Ising model on the spinel cation lattice, with J₁, J₂ and Y

The infinite spinel cation lattice has sites (1,1,−3), (3,−1,−1) of type A and (0,0,0), (2,2,0), (2,0,2), (0,2,2) of type B, repeated with periods (4,4,0), (4,0,4) and (0,4,4), with metric R² = x² + y² + z². Each site has a spin σ = ±1, and H = Σ J σᵢσⱼ + Σ Y σᵢσⱼσₖσₗ, counting each pair once, with couplings labelled by symmetry class. Y acts on every image of the tetrahedron (3,−1,−1), (0,0,0), (2,2,0), (2,0,2) (4/3 per site).

class | R² | example | pairs per site
1 | 8 | (0,0,0) to (2,2,0), B–B | 2
2 | 11 | (−3,1,1) to (0,0,0), A–B | 4

Bound the ground-state energy per site, E₀, for (J₁, J₂, Y) = (5, 2, 1).

With spatial averages C = ⟨σᵢσⱼ⟩ and U = ⟨σᵢσⱼσₖσₗ⟩, the energy per site is E = 2J₁C₁ + 4J₂C₂ + (4/3)YU. An inequality that holds in every state of a small cluster can be averaged over all the cluster's symmetry images. That makes it a linear constraint on these moments in any configuration, periodic or not. Below, a, b, c, … are the values on a cluster's sites, in order, and brackets give the classes of their pairs. Each step adds a constraint that the last optimum violates, and minimizes E again. The steps were picked from a wider search, with the final certificate known.

For (5, 2, 1), E = 10C₁ + 8C₂ + (4/3)U. Term by term, E ≥ −58/3 at the moments (C₁, C₂, U) = (−1, −1, −1).
On the triangle a (0,0,0), b (−3,1,1), c (0,2,2) [ac in class 1; ab, bc in 2], ⟨(a+b+c)²⟩ = 3 + 2C₁ + 4C₂ ≥ 1, as the sum is odd, so L₁ = 1 + C₁ + 2C₂ ≥ 0. It was −2 at the last optimum; now linear programming gives E ≥ −34/3 at (−1, 0, −1).
On the equilateral triangle a (0,0,0), b (2,2,0), c (2,0,2) [all pairs in class 1], (a+b+c)² ≥ 1 gives L₂ = 1 + 3C₁ ≥ 0. It was −2; now E ≥ −22/3 at (−1/3, −1/3, −1).
On the tetrahedron a (3,−1,−1), b (0,0,0), c (2,2,0), d (2,0,2) [bc, bd, cd in 1; ab, ac, ad in 2; abcd in U], ⟨(1−a)(1−b)(1−c)(1−d) + (1+a)(1+b)(1+c)(1+d)⟩ = 2 + 6C₁ + 6C₂ + 2U, so L₃ = 1 + 3C₁ + 3C₂ + U ≥ 0. It was −2; now E ≥ −14/3 at (−1/3, −1/3, 1).
On (3,−1,−1), (0,0,0), (3,3,3) [ab in 2; bc in a further class 5′, with R² = 27; ac in a further class 6, with R² = 32], (a+b−c)² ≥ 1 gives 1 + C₂ − C₅′ − C₆ ≥ 0. On a (3,−1,−1), b (0,0,0), c (2,2,0), d (2,0,2), e (0,2,2) [bc, bd, be, cd, ce, de in 1; ab, ac, ad in 2; ae in 5′], ⟨(a+b+c+d+e)²⟩ = 5 + 12C₁ + 6C₂ + 2C₅′ ≥ 1, so 2 + 6C₁ + 3C₂ + C₅′ ≥ 0. On a (1,1,−3), b (3,−1,−1), c (−1,3,−1), d (0,0,0), e (2,2,0) [de in 1; ad, ae, bd, be, cd, ce in 2; ab, ac in a further class 3, with R² = 12; bc in 6], ⟨(a+b+c+d+e)²⟩ = 5 + 2C₁ + 12C₂ + 4C₃ + 2C₆ ≥ 1, so 2 + C₁ + 6C₂ + 2C₃ + C₆ ≥ 0. On the centred tetrahedron a (5,−3,−3), b (1,1,−3), c (3,−1,−1), d (1,−3,1), e (5,1,1) [ac, bc, cd, ce in 3; ab, ad, ae, bd, be, de in 6], ⟨(a+b−c+d+e)²⟩ = 5 − 8C₃ + 12C₆ ≥ 1, so 1 − 2C₃ + 3C₆ ≥ 0. Adding these four with weights 4, 4, 1 and 1 cancels C₃, C₅′ and C₆ and leaves L₄ = 15 + 25C₁ + 22C₂ ≥ 0. It was −2/3; now E ≥ −50/11 at (−1/3, −10/33, 10/11).
The certificate is E + 50/11 = (16/33)L₂ + (4/3)L₃ + (2/11)L₄, in which no term is negative. From above, a search of periodic cells suggests σ = +1 only at (2,0,−6), (3,−1,−1), (−2,−2,0), (0,0,0), (5,1,1), (−6,0,2), (0,2,2), (0,0,8), with periods (4,0,4), (0,8,0), (−4,4,8) (18-site cell). Per cell 24 of 36 and 44 of 72 pairs are antiparallel, and the moments are (−1/3, −2/9, 2/3), so −50/11 ≤ E₀ ≤ −38/9. The gap, (2/11)·(16/9) = 32/99, comes from L₄ = 16/9. The search did not close it.
Relative to the ordering energy (a uniformly random configuration’s energy minus this one’s), 38/9, the gap went 358%, 168%, 74%, 11%, 7.7%, and dropping one constraint widens it to 31% (L₂), 68% (L₃) or 11% (L₄). The simpler choice of σ = −1 only where x ≡ 2, 3 mod 4 (6-site cell) has moments (−1/3, 0, 0), so the certificate's nonzero term is L₄ = 20/3, and it lies (2/11)·(20/3) = 40/33 above the lower bound.

The searches whose results were kept took 0.3 s, with candidate clusters and inequalities already listed.